Heisenberg network of seven spins with a mode that reaches one spin

With Pauli matrices X, Y, Z, and no cut-off on the quanta, whose energy is the unit,
H = h + a†a + gV(a + a†), g = 2,
h = 0.25(X₁X₂ + Y₁Y₂ + Z₁Z₂ + X₂X₃ + Y₂Y₃ + Z₂Z₃ + X₂X₇ + Y₂Y₇ + Z₂Z₇ + X₃X₄ + Y₃Y₄ + Z₃Z₄ + X₃X₆ + Y₃Y₆ + Z₃Z₆ + X₃X₇ + Y₃Y₇ + Z₃Z₇ + X₄X₅ + Y₄Y₅ + Z₄Z₅ + X₅X₆ + Y₅Y₆ + Z₅Z₆),
V = Z₆.
Enclose the lowest energy E.

Bounds are rounded outwards (lower ones down, upper ones up). Gaps come from the printed numbers.

h has the lowest level −3.096. With |A|² = A†A, dropping |a + gV|² leaves h − 4V² ≥ −7.096, where
V² = 1.
The bound ignores the commutators
C = [h, V] = −0.5i(X₃Y₆ − Y₃X₆ + X₅Y₆ − Y₅X₆),
D = [V, C] = −X₃X₆ − Y₃Y₆ − X₅X₆ − Y₅Y₆,
C†C = 1 + 0.5(X₃X₅ + Y₃Y₅ − Z₃Z₆ − Z₅Z₆).

Eigenstates have ⟨[H, Va]⟩ = ⟨(C − V)a − gV²⟩ = 0. Adding cg times this and its adjoint turns the square into |a + g(1 − c)V − gcC|², and leaves h − g²[(1 + c²)V² − c(1 − c)D + c²C†C]. Its lowest level, a lower bound on E for any c, is at least −6.906 at c = 0.02, −6.823 at 0.03, −6.690 at 0.05, −6.876 at 0.1 and −7.388 at 0.15 (near the best of eleven values tried, 60 ms in all). For c = 0.05 the operator is
h − 4.01V² + 0.19D − 0.01C†C = −4.02 + 0.25(X₁X₂ + Y₁Y₂ + Z₁Z₂ + X₂X₃ + Y₂Y₃ + Z₂Z₃ + X₂X₇ + Y₂Y₇ + Z₂Z₇ + X₃X₄ + Y₃Y₄ + Z₃Z₄ + X₃X₇ + Y₃Y₇ + Z₃Z₇ + X₄X₅ + Y₄Y₅ + Z₄Z₅) − 0.005(X₃X₅ + Y₃Y₅) + 0.06(X₃X₆ + Y₃Y₆ + X₅X₆ + Y₅Y₆) + 0.255(Z₃Z₆ + Z₅Z₆).

The adiabatic bound works with the coordinate q = (a + a†)/2 instead. The zero-point energy of an oscillator of frequency κ gives a†a ≥ (1 − κ²)q² − (1 − κ)/2, and what is left can be minimized at each q. The lowest level of h + 4qV is concave in q, so it lies above its chords, and its slope is at most 4 in size. At q = 0, ±0.4, …, ±2.4 it is at least −3.096, −4.318, −5.867, −7.447, −9.036, −10.63, −12.225. With κ = 0.05 the worst piece is −2.66 − 3.985q + 0.9975q² − 0.475, at q ≈ 1.997, so E ≥ −7.116. A finer and wider grid gives −7.115 at κ = 0.05, and a coherent state at q = 2 gives E ≤ −6.629.

Ritz gives −4.311 with 1 quantum, −5.110 with 2, −6.015 with 4, −6.571 with 8 and −6.631185 with 16. From below, E ≥ x if every 128×128 pivot Fₙ = h + n − x − (n + 1)g²VFₙ₊₁⁻¹V is positive, where a completed square shows Fₙ ≥ n/2 for large n. With that and Ritz at 37 quanta, E is in [−6.6311958, −6.6311957] (0.7 s). Relative to the shift from h's level (≈ 3.54) the gaps are 13% (square), 1.7% (commutator) and 14% (adiabatic).

uncertified means | h | D | C†C
lowest level at c = 0 | −3.10 | 2.54 | 1.95
at c = 0.05 | −2.98 | 1.70 | 1.90
Ritz state, with ⟨a†a⟩ ≈ 4.0 | −2.66 | 0.24 | 1.87

As g varies, with the lower bounds on the left:
g | square | commutator (c) | adiabatic (κ) | E | coherent state
0.5 | −3.346 | −3.274 (0.25) | −3.402 (0.6) | [−3.223, −3.222] | −3.131
1 | −4.096 | −3.834 (0.2) | −4.137 (0.25) | [−3.742, −3.741] | −3.699
1.5 | −5.346 | −4.956 (0.1) | −5.372 (0.1) | [−4.906, −4.905] | −4.899
2 | −7.096 | −6.690 (0.05) | −7.115 (0.05) | [−6.632, −6.631] | −6.629
3 | −12.096 | −11.628 (0.03) | −12.112 (0.05) | [−11.615, −11.614] | −11.614
4 | −19.096 | −18.686 (0.02) | −19.109 (0) | [−18.609, −18.608] | −18.608